The mixture A₅B₃C₂ in a one-dimensional trap, with contact forces

Five bosons A of mass 6, three bosons B of mass 1 and two bosons C of mass 3 move in ℝ, each with p²/2m + ½mx² (ħ = ω = 1). A pair at distance r has V = 0 for AA, V = 0.1δ(r) for AB, V = −0.4δ(r) for AC, V = 0 for BB, V = 0.1δ(r) for BC and V = 0 for CC. E is the ground-state energy.

Bounds, including those on the pairs' levels, are rounded outwards (lower ones down, upper ones up). The gap and percentages come from the printed numbers.

The total mass is 30 + 3 + 6 = 39. Post's identity makes H − 1/2 a sum of pair terms ½wp² + ½kr² + V, with k = mm′/39 and w = (m + m′)²/(39mm′). For gδ(r) the lowest level is η√(wk), where 2Γ(¾ − η/2)/Γ(¼ − η/2) = −γ and γ = g/(w³k)^¼.
pair | number | k | w | √(wk) | γ | η | level ≥
AA | 10 | 12/13 | 4/39 | 0.3077 | 0 | 0.5000 | 0.1538
AB | 15 | 2/13 | 49/234 | 0.1795 | 0.5158 | 0.7395 | 0.1327
AC | 10 | 6/13 | 3/26 | 0.23077 | −2.451304 | −2.96452 | −0.6842
BB | 3 | 1/39 | 4/39 | 0.05128 | 0 | 0.5000 | 0.0256
BC | 6 | 1/13 | 16/117 | 0.1026 | 0.8444 | 0.8494 | 0.0871
CC | 1 | 3/13 | 4/39 | 0.1538 | 0 | 0.5000 | 0.0769
So E ≥ 0.5 + 10 × 0.1538 + 15 × 0.1327 − 10 × 0.6842 + 3 × 0.0256 + 6 × 0.0871 + 0.0769 = −2.1372.

The internal kinetic energy of A₅, B₃ and C₂ can be reshared, since any normalized mix of pᵢ − P/N, pⱼ − P′/N′ and two species' relative momentum is conjugate to r, with P and P′ their total momenta. A share s from N bosons of total mass M gives like pairs w = 4s/M, and n unlike pairs √w = Σ√(s(N − 1)²/Mn) + √((M + M′)²/39MM′n). A gives 0.163 (was 10/13) to AA, 0.013 (was 1/13) to AB and 0.824 (was 2/13) to AC; B gives 0.736 (was 10/13) to AB, 0.091 (was 1/13) to BB and 0.173 (was 2/13) to BC; C gives 0.988 (was 10/13) to AC, 0.004 (was 1/13) to BC and 0.008 (was 2/13) to CC (0.13 s to optimize).
pair | w, rounded down | √(wk) | γ | η | level ≥
AA | 0.163 × 2/15 ≥ 0.021733 | 0.1416 | 0 | 0.5000 | 0.0708
AB | [√(0.013 × 8/225) + √(0.736 × 4/45) + √(121/5850)]² ≥ 0.17732 | 0.1652 | 0.5843 | 0.7647 | 0.1263
AC | [√(0.824 × 4/75) + √(0.988 × 1/60) + √(6/325)]² ≥ 0.22451 | 0.3219 | −1.48793 | −1.0136 | −0.3263
BB | 0.091 × 4/3 ≥ 0.12133 | 0.05578 | 0 | 0.5000 | 0.0278
BC | [√(0.173 × 2/9) + √(0.004 × 1/36) + √(1/52)]² ≥ 0.11922 | 0.09576 | 0.9359 | 0.8755 | 0.0838
CC | 0.008 × 2/3 ≥ 0.0053333 | 0.03508 | 0 | 0.5000 | 0.0175
Now E ≥ 0.5 + 10 × 0.0708 + 15 × 0.1263 − 10 × 0.3263 + 3 × 0.0278 + 6 × 0.0838 + 0.0175 = 0.4432.

From above take exp(−½Σar²), with a = 1.25 for AA, 0.114 for AB, 1.68 for AC, 0.0269 for BB, 0.0494 for BC and 0.434 for CC. A pair has ⟨r²⟩ = (1/2)R and ⟨δ⟩ = 1/√(πR), where R is its resistance in a network of conductances a. Modes within A have stiffness 5 × 1.25 + 3 × 0.114 + 2 × 1.68 = 9.952, within B have stiffness 5 × 0.114 + 3 × 0.0269 + 2 × 0.0494 = 0.7495 and within C have stiffness 5 × 1.68 + 3 × 0.0494 + 2 × 0.434 = 9.4162. Energies are rounded up.
pair | R | (1/4)a(1/m + 1/m′) | (1/4)kR | ⟨V⟩ | all such pairs
AA | 2/9.952 ≈ 0.2010 | 0.1042 | 0.0464 | 0 | 1.5060
AB | (4/5)/9.952 + (2/3)/0.7495 + 1/2.001 ≈ 1.470 | 0.0333 | 0.0566 | 0.0466 | 2.0475
AC | (4/5)/9.952 + (1/2)/9.4162 + 1/17.05 ≈ 0.1921 | 0.2100 | 0.0222 | −0.5148 | −2.8260
BB | 2/0.7495 ≈ 2.668 | 0.0135 | 0.0172 | 0 | 0.0921
BC | (2/3)/0.7495 + (1/2)/9.4162 + 1/1.848 ≈ 1.484 | 0.0165 | 0.0286 | 0.0464 | 0.5490
CC | 2/9.4162 ≈ 0.2124 | 0.0724 | 0.0123 | 0 | 0.0847
With the centre of mass, E ≤ 1.9533.

So 0.4432 ≤ E ≤ 1.9533. The gap 1.5101 is 25% of the trial state's Σ|⟨V⟩| = 6.13, and resharing closed 63% of Post's. Gaussians of the unrounded widths overshoot the reshared levels by totals of 0.0263 for AA, 0.1060 for AB, 1.2584 for AC, 0.0023 for BB, 0.0677 for BC and 0.0011 for CC, leaving 0.0483 for the trial state's extra kinetic energy and rounding. Attraction wins, as E is below the free 5. Without the trap this state has internal energy −0.317 or less, so some of the atoms bind by themselves.

Changing only AB gives:
V for AB | A's share to AB | Post | reshared | upper
−0.1δ(r) | 0.038 | −3.746 | −1.194 | 0.401
0.05δ(r) | 0.013 | −2.429 | 0.152 | 1.592
0.2δ(r) | 0.017 | −1.703 | 0.866 | 2.618